Gap of a frustration-free condensate with 2 modes

N bosons with annihilators a, b have the Hamiltonian H/N, where H = B₁†B₁ + 3B₂†B₂ and
B₁ = 4a² − b²
B₂ = 2ab − b²
Bound the least nonzero level Δ as N → ∞.

All bounds are rounded outwards (lower ones down, upper ones up). The percentage width comes from the printed bounds.

H is a sum of positive terms hᵢⱼ, one for each pair of particles. On monomials in the creation operators it acts by differentiation, and is an integer matrix. Two particles: H = [[32,0,−8], [0,12,−12], [−8,−6,8]] on a²,ab,b². So a pair term has norm at most 34.718.

Upper bounds. A condensate φ on which every B vanishes has zero energy. Move one boson to an eigenvector of the weighted sum of ∇B∇Bᵀ/|φ|². That state is an eigenstate of H/N up to an error of order 1/√N, so each nonzero eigenvalue x is at least Δ. For example, by amplitudes a:b,
1:2 has [[112,−56], [−56,28]]/5, x(x − 28) = 0, so Δ ≤ 28.

Lower bounds. H² sums products of pair terms that coincide (≥ 0), share one particle (T) or are disjoint (R ≥ 0). If T + tR ≥ κH for n particles and some fixed t, averaging over the n-subsets of N particles gives T + tR(n − 3)/(N − 3) ≥ κH(N − 2)/(n − 2). For large N the left side is at most H², so Δ ≥ κ/(n − 2). For n = 3, κ is the least generalized eigenvalue away from the zero mode. On the class of connected states on which H acts:
a³,a²b,ab²,b³: H = [[96,0,−8,0], [0,56,−12,−24], [−24,−12,32,−36], [0,−8,−12,24]], T = [[6144,0,−704,288], [0,1952,−624,−528], [−2112,−624,1160,−1008], [288,−176,−336,600]], 2κ³ − 253κ² + 9788κ − 116880 = 0, κ = 24.04
So Δ ≥ 24.0.
For n = 4, t = 1, κ is the least generalized eigenvalue away from the zero mode. On the class of connected states on which H acts:
a⁴,a³b,a²b²,ab³,b⁴: H = [[192,0,−8,0,0], [0,132,−12,−24,0], [−48,−18,88,−36,−48], [0,−24,−24,60,−72], [0,0,−8,−18,48]], T + R = [[30720,0,−1920,288,384], [0,14304,−2016,−3216,2304], [−11520,−3024,7440,−3456,−2016], [1152,−3216,−2304,5088,−5184], [384,576,−336,−1296,2784]], κ = 51.28
So Δ ≥ 25.6.

Lower bounds on Δ as n grows. Knabe's version uses only the n-particle gap ε and the pair term's norm, and the other columns are κ/(n − 2):
n | largest matrix | gap ε of H ≥ | Knabe (ε − 34.718)/(n − 2) | t = 0 | t = 1 | t = 100 | seconds
3 | 4 | 46.91 | 12.192 | 24.0 | 24.0 | 24.0 | 0.01
4 | 5 | 78.86 | 22.071 | 24.1 | 25.6 | 27.946 | 0.01
5 | 6 | 108 | 24.4 | 24.2 | 26.3 | 27.973 | 0.01
7 | 8 | 164.6 | 25.9764 | 24.2 | 26.9 | 27.987 | 0.01
10 | 11 | 248.9 | 26.7 | 24.2 | 27.36 | 27.9926 | 0.01
15 | 16 | 389.1 | 27.2 | 24.2 | 27.60 | 27.9956 | 0.01
25 | 26 | 669.2 | 27.5 | 24.2 | 27.77 | 27.9976 | 0.02

So 27.9976 ≤ Δ ≤ 28, a width of 0.0086% of the upper bound. A worst state (uncertified) at n = 25, t = 100 has mean composition 22:78%, against 20:80% for the best condensate above.